Pairing of 32 active electrons in shells of a cubic grain: quasi-spin bounds

Above four frozen levels, the model keeps seven levels at ε = 0, 2, 5, 6, 7, 9, 10 (in model units), with room for Ω = 1, 6, 3, 3, 3, 6, 3 time-reversed pairs. All 32 electrons are paired (seniority 0). With p_j pairs in level j, and S₊ = Σ S_j₊ creating a pair in any state,
H = 4 p₂ + 10 p₃ + 12 p₄ + 14 p₅ + 18 p₆ + 20 p₇ − G S₊S₋, G = 0.6.
Bound the lowest energy E in this sector.

Bounds are rounded outwards (lower ones down, upper ones up), and the terms that go into them to the safe side. Gaps come from the printed numbers, unless stated otherwise.

The levels are quasi-spins 1/2, 3, 3/2, 3/2, 3/2, 3, 3/2, with S_j₊S_j₋ = p_j(Ω_j − p_j + 1). The Fermi sea p = (1, 6, 3, 3, 3, 0, 0) gives E ≤ 132 − 0.6·(1·1 + 6·1 + 3·1 + 3·1 + 3·1) = 122.4. The total quasi-spin is ≤ 25/2, so its Casimir gives S₊S₋ ≤ 16·10 = 160 and E ≥ 132 − 0.6·160 = 36. The state φ that attains 160 fills each level to 16/25, and has energy (16/25)·300 − 96 ≤ 96.0.

Schur complement. The state φ draws 16 of 25 places without replacement, so its energy variance is (16·9/24)·[4560/25 − (300/25)²] ≤ 230.4. Orthogonal to φ the quasi-spin is ≤ 23/2, so S₊S₋ ≤ 15·9 and H ≥ 132 − 0.6·135 = 51. The lower root of (96 − E)(51 − E) = 230.4 gives E ≥ 46.3.

Cauchy–Schwarz. Here the hole ordering S₊S₋ = S₋S₊ + 7 does better. With weights w = 0.03, 0.18, 0.13, 0.13, 0.13, 0.25, 0.15 of sum 1, S₋S₊ ≤ Σ S_j₋S_j₊/w_j, so H ≥ Σ f_j(p_j) − 4.2 with convex f_j:
f₁ = −(0.6/0.03)(p + 1)(1 − p), increments 20.0
f₂ = 4 p − (0.6/0.18)(p + 1)(6 − p), increments −9.3, −2.7, 4.0, 10.7, 17.3, 24.0
f₃ = 10 p − (0.6/0.13)(p + 1)(3 − p), increments 5.4, 14.6, 23.8
f₄ = 12 p − (0.6/0.13)(p + 1)(3 − p), increments 7.4, 16.6, 25.8
f₅ = 14 p − (0.6/0.13)(p + 1)(3 − p), increments 9.4, 18.6, 27.8
f₆ = 18 p − (0.6/0.25)(p + 1)(6 − p), increments 8.4, 13.2, 18.0, 22.8, 27.6, 32.4
f₇ = 20 p − (0.6/0.15)(p + 1)(3 − p), increments 16.0, 24.0, 32.0
The 16 smallest increments end at 20.0 (next: 22.8) and give p = (1, 5, 2, 2, 2, 3, 1), so E ≥ 0 + 0 + 6.15 + 10.15 + 14.15 + 25.2 + 4 − 4.2 ≥ 55.4.

Two-level pieces. Write H as a sum of six pieces, each with one step of the spectrum and a share of G, so that E is at least the sum of their minima. With q pairs above level k, a piece is tridiagonal in q, for two quasi-spins that Perron–Frobenius makes maximal.
k | piece | quasi-spins | q | lowest ≥
1 | 4 q − 0.006 S₊S₋ | 1/2, 12 | 15 to 16 | 59.09
2 | 6 q − 0.18 S₊S₋ | 7/2, 9 | 9 to 16 | 33.03
3 | 2 q − 0.084 S₊S₋ | 5, 15/2 | 6 to 15 | 3.27
4 | 2 q − 0.096 S₊S₋ | 13/2, 6 | 3 to 12 | −2.49
5 | 4 q − 0.186 S₊S₋ | 8, 9/2 | 0 to 9 | −11.75
6 | 2 q − 0.048 S₊S₋ | 11, 3/2 | 0 to 3 | −5.86
Piece 1 has diagonal (59.094, 63.136) and off-diagonal −0.006·(12). Shifted by −59.09, its pivots are 0.00400, 2.8 > 0.
Piece 2 has diagonal (36.54, 41.64, 47.46, 54, 61.26, 69.24, 77.94, 87.36) and off-diagonal −0.18·(√630, √1056, √1260, √1248, √1050, √720, √336). Shifted by −33.03, its pivots are 3.51, 2.79, 2.19, 2.30, 10.7, 33.0, 44.2, 54 > 0.
Piece 6 has diagonal (−5.376, −3.904, −2.24, −0.384) and off-diagonal −0.048·(√336, √480, √378). Shifted by 5.86, its pivots are 0.484, 0.357, 0.518, 3.8 > 0.
Summing all six, E ≥ 75.2.

Barta. No off-diagonal element of H is positive, so E is at least the least local energy Hψ/ψ of any ψ > 0. With the amplitude Π x_j^p_j on each placement of the 16 pairs, Hψ/ψ = Σ 2ε_j p_j − G[16 + (Σ p_j/x_j)(Σ (Ω_j − p_j) x_j)]. For x = 1, 0.876, 0.65, 0.591, 0.533, 0.374, 0.333, the five lowest of the 1,765 fillings p and the highest are
(1, 6, 3, 3, 3, 0, 0): 132 − 0.6·(16 + 23.17·3.243) ≥ 77.31
(0, 0, 1, 3, 3, 6, 3): 256 − 0.6·(16 + 37.295·7.556) ≥ 77.31
(1, 0, 3, 0, 3, 6, 3): 240 − 0.6·(16 + 36.296·7.029) ≥ 77.32
(0, 0, 2, 2, 3, 6, 3): 254 − 0.6·(16 + 37.1414·7.497) ≥ 77.33
(0, 0, 3, 1, 3, 6, 3): 252 − 0.6·(16 + 36.9878·7.438) ≥ 77.33
(0, 3, 3, 3, 3, 1, 3): 198 − 0.6·(16 + 30.428·5.498) ≥ 88.02
So E ≥ 77.31.

The projected BCS state (S₁₊ + 0.82 S₂₊ + 0.58 S₃₊ + 0.51 S₄₊ + 0.44 S₅₊ + 0.32 S₆₊ + 0.28 S₇₊)¹⁶|0⟩/16! has a squared norm of about 0.00144, the t¹⁶ coefficient of (1 + t) (1 + 0.6724 t)⁶ (1 + 0.3364 t)³ (1 + 0.2601 t)³ (1 + 0.1936 t)³ (1 + 0.1024 t)⁶ (1 + 0.0784 t)³. It has ⟨p⟩ ≈ 0.898, 5.12, 2.22, 2.06, 1.85, 2.70, 1.15 and, from unrounded values, Σ 2ε_j⟨p_j⟩ ≤ 164.9046 and ⟨S₊S₋⟩ ≥ 138.5431, so E ≤ 164.9046 − 0.6·138.5431 ≤ 81.779. Barta's least and greatest local energies Hψ/ψ for a converged ψ > 0 (1,765 components, 90 ms) give 81.760 ≤ E ≤ 81.761, with ⟨p⟩ ≈ 0.897, 5.13, 2.22, 2.04, 1.84, 2.74, 1.14. That upper bound is a gain of 40.639 on the sea, of which this projected state misses 0.044%.

The column G = 0.6 gives the gap from each lower bound above to 81.761, as a share of that gain. The other two use their own gains, and retuned, unrounded bounds.
method | G = 0.15 | G = 0.6 | G = 2.4 | time
Casimir | 2610% | 113% | 19% | <1 ms
Schur | 2621% | 87% | 3.9% | <1 ms
Cauchy–Schwarz | 331% | 65% | 38% | 0.2 s
two-level pieces | 300% | 16% | 0.84% | 0.3 s
Barta | 343% | 11% | 0.52% | 70 ms